Bounds on two electrons on five charges 3/2 (centred tetrahedron, R = 1.5 bohr) carried over from other molecules

Two electrons move in the continuum around fixed point charges: X(2), X(3), X(4) and X(5) form a regular tetrahedron, at a distance R from X(1) at its centre, where R = 1.5. In atomic units Ĥ = h₁ + h₂ + 1/r₁₂, with h = −∇²/2 − (3/2)/r_X(1) − (3/2)/r_X(2) − (3/2)/r_X(3) − (3/2)/r_X(4) − (3/2)/r_X(5). Energies omit the Coulomb energy among the centres, 4·(9/4)/1.5 + 6·(9/4)/2.4495 ≈ 11.511. The point group is Td, with X(1) at (0, 0, 0) and X(2) at (0.87, 0.87, 0.87) and the others placed by symmetry. How well do certified results for other charges and sizes bound the energy E of its lowest singlet and triplet, with no new integral?

Bounds are rounded outwards (lower ones down, upper ones up), with L/κ and its weighted sum rounded down and the cost of missing charge up. Percentages come from the printed numbers.

Let another molecule have the certified lower bound L, and fit on some of these centres when enlarged κ times. Scaling gives κT − ΣZ/r + 1/r₁₂ ≥ L/κ with its charges Z, where T is the kinetic energy. Averaging over equivalent placings shares those charges out. From a library of solved molecules of comparable charge and size, a linear program picks some, with weights w that use no more repulsion than Ĥ has (Σw ≤ 1), and leave a share t = 1 − Σwκ ≥ 0 of T. If charges totalling z are missing once w is rounded down, they and tT are bounded like a hydrogenic atom, which costs z²/t for singlets and 5z²/(8t) for triplets. Then E is at least Σ wL/κ less that cost. Each row names a molecule, its charges and the centres that it is put on, and κ is the first two centres' distance here over that in the molecule (rounded up if irrational).

singlets of diatomics | L | κ | Z at X(1) | Z at X(2) | L/κ | w
Li₂⁴⁺ (3, 3) on X(1), X(2) | −11.539 | 1.5/2 = 0.75 | 3 | 0.75 | −15.386 | 0.5
C₂¹⁰⁺ (6, 6) on X(2), X(3) | −44.857 | 2.44949/1.25 ≈ 1.9596 | 0 | 3 | −22.891 | 0.038
C₂¹⁰⁺ (6, 6) on X(2), X(3) | −43.354 | 2.44949/1.5 ≈ 1.633 | 0 | 3 | −26.549 | 0.336
weighted sum |  | 0.9981528 | 1.5 | 1.497 | −17.4834 | 0.874

With z = 4·0.003 and t = 0.0018472, E ≥ −17.4834 − 0.0780 = −17.5614.

singlets of up to four centres | L | κ | Z at X(1) | Z at X(2) | L/κ | w
Li₂⁴⁺ (3, 3) on X(1), X(2) | −11.539 | 1.5/2 = 0.75 | 3 | 0.75 | −15.386 | 0.026
Be₂⁶⁺ (4, 4) on X(1), X(2) | −20.757 | 1.5/1.5 = 1 | 4 | 1 | −20.757 | 0.233
B₂⁸⁺ (5, 5) on X(1), X(2) | −32.327 | 1.5/1.25 = 1.2 | 5 | 1.25 | −26.940 | 0.097
He₃H⁵⁺ (2, 2, 2, 1) on X(2), X(3), X(4), X(5) | −7.929 | 2.44949/2.5 ≈ 0.9798 | 0 | 1.75 | −8.093 | 0.642
weighted sum |  | 0.9979316 | 1.495 | 1.49725 | −13.0454 | 0.998

With z = 0.005 + 4·0.00275 and t = 0.0020684, E ≥ −13.0454 − 0.1238 = −13.1692.

singlets of up to five centres | L | κ | Z at X(1) | Z at X(2) | L/κ | w
H₅³⁺ (1, 1, 1, 1, 1) on X(1), X(2), X(3), X(4), X(5) | −4.332 | 1.5/2 = 0.75 | 1 | 1 | −5.776 | 7/15
He₄H⁷⁺ (1, 2, 2, 2, 2) on X(1), X(2), X(3), X(4), X(5) | −12.597 | 1.5/1.25 = 1.2 | 1 | 2 | −10.498 | 1/30
HeH₄⁴⁺ (2, 1, 1, 1, 1) on X(1), X(2), X(3), X(4), X(5) | −10.474 | 1.5/1 = 1.5 | 2 | 1 | −6.983 | 1/30
He₅⁸⁺ (2, 2, 2, 2, 2) on X(1), X(2), X(3), X(4), X(5) | −15.650 | 1.5/1.25 = 1.2 | 2 | 2 | −13.042 | 7/15
weighted sum |  | 1 | 1.5 | 1.5 | −9.3645 | 1

No charge is missing, so E ≥ −9.3645. From above, the library's best singlet trial function for this shape, that of He₅⁸⁺ (2, 2, 2, 2, 2) on X(1), X(2), X(3), X(4), X(5), with κ = 1.2, has T ≤ 3.930, 1/r₁₂ ≤ 1.080 and Σ1/r ≥ 3.650 at X(1) and 1.669 at X(2)/X(3)/X(4)/X(5), so E ≤ 3.930/1.2² + (1.080 − 1.5·3.650 − 6·1.669)/1.2 ≤ −9.278.

triplets of diatomics | L | κ | Z at X(1) | Z at X(2) | L/κ | w
Li₂⁴⁺ (3, 3) on X(1), X(2) | −11.508 | 1.5/2 = 0.75 | 3 | 0.75 | −15.344 | 0.415
B₂⁸⁺ (5, 5) on X(1), X(2) | −34.001 | 1.5/1 = 1.5 | 5 | 1.25 | −22.668 | 0.05
C₂¹⁰⁺ (6, 6) on X(2), X(3) | −43.352 | 2.44949/1.5 ≈ 1.633 | 0 | 3 | −26.548 | 0.375
weighted sum |  | 0.998625 | 1.495 | 1.49875 | −17.4567 | 0.84

With z = 0.005 + 4·0.00125 and t = 0.001375, E ≥ −17.4567 − 0.0455 = −17.5022.

triplets of up to four centres | L | κ | Z at X(1) | Z at X(2) | L/κ | w
LiHe³⁺ (3, 2) on X(1), X(2) | −8.111 | 1.5/2.5 = 0.6 | 3 | 0.5 | −13.519 | 0.07
BLi⁶⁺ (5, 3) on X(1), X(2) | −21.731 | 1.5/1.5 = 1 | 5 | 0.75 | −21.731 | 0.003
CBe⁸⁺ (6, 4) on X(1), X(2) | −33.279 | 1.5/1.25 = 1.2 | 6 | 1 | −27.733 | 0.212
He₃H⁵⁺ (2, 2, 2, 1) on X(2), X(3), X(4), X(5) | −7.737 | 2.44949/2.5 ≈ 0.9798 | 0 | 1.75 | −7.897 | 0.714
weighted sum |  | 0.9989772 | 1.497 | 1.49875 | −12.5294 | 0.999

With z = 0.003 + 4·0.00125 and t = 0.0010228, E ≥ −12.5294 − 0.0392 = −12.5686.

triplets of up to five centres | L | κ | Z at X(1) | Z at X(2) | L/κ | w
H₅³⁺ (1, 1, 1, 1, 1) on X(1), X(2), X(3), X(4), X(5) | −3.898 | 1.5/2 = 0.75 | 1 | 1 | −5.198 | 0.482
He₄H⁷⁺ (1, 2, 2, 2, 2) on X(1), X(2), X(3), X(4), X(5) | −15.548 | 1.5/0.8 = 1.875 | 1 | 2 | −8.293 | 0.017
HeH₄⁴⁺ (2, 1, 1, 1, 1) on X(1), X(2), X(3), X(4), X(5) | −8.527 | 1.5/1 = 1.5 | 2 | 1 | −5.685 | 0.017
He₅⁸⁺ (2, 2, 2, 2, 2) on X(1), X(2), X(3), X(4), X(5) | −14.164 | 1.5/1.25 = 1.2 | 2 | 2 | −11.804 | 0.482
weighted sum |  | 0.997275 | 1.497 | 1.497 | −8.4326 | 0.998

With z = 0.003 + 4·0.003 and t = 0.002725, E ≥ −8.4326 − 0.0517 = −8.4843. From above, the library's best triplet trial function for this shape, that of He₅⁸⁺ (2, 2, 2, 2, 2) on X(1), X(2), X(3), X(4), X(5), with κ = 1.2, has T ≤ 4.855, 1/r₁₂ ≤ 0.694 and Σ1/r ≥ 2.826 at X(1) and 1.757 at X(2)/X(3)/X(4)/X(5), so E ≤ 4.855/1.2² + (0.694 − 1.5·2.826 − 6·1.757)/1.2 ≤ −8.367.

Solving this system directly shows the losses. In brackets is each bound's distance from the direct upper bound, relative to the ionization energy (the ion's ground energy, from a separate trial function, less this level's upper bound: −5.113 + 9.314 = 4.201 for ¹A₁, −5.113 + 8.397 = 3.284 for ³T₂):

spin | direct enclosure | direct, without electron repulsion | carried lower bounds | carried upper bound
singlet | [−9.314543, −9.314396] | −10.228 (22%) | −17.5614 (196%), −13.1692 (92%), −9.3645 (1.2%) | −9.278 (0.87%)
triplet | [−8.397232, −8.397122] | −8.969 (17%) | −17.5022 (277%), −12.5686 (127%), −8.4843 (2.7%) | −8.367 (0.92%)

The carried bounds alone put the triplet at least 0.7937 above the singlet.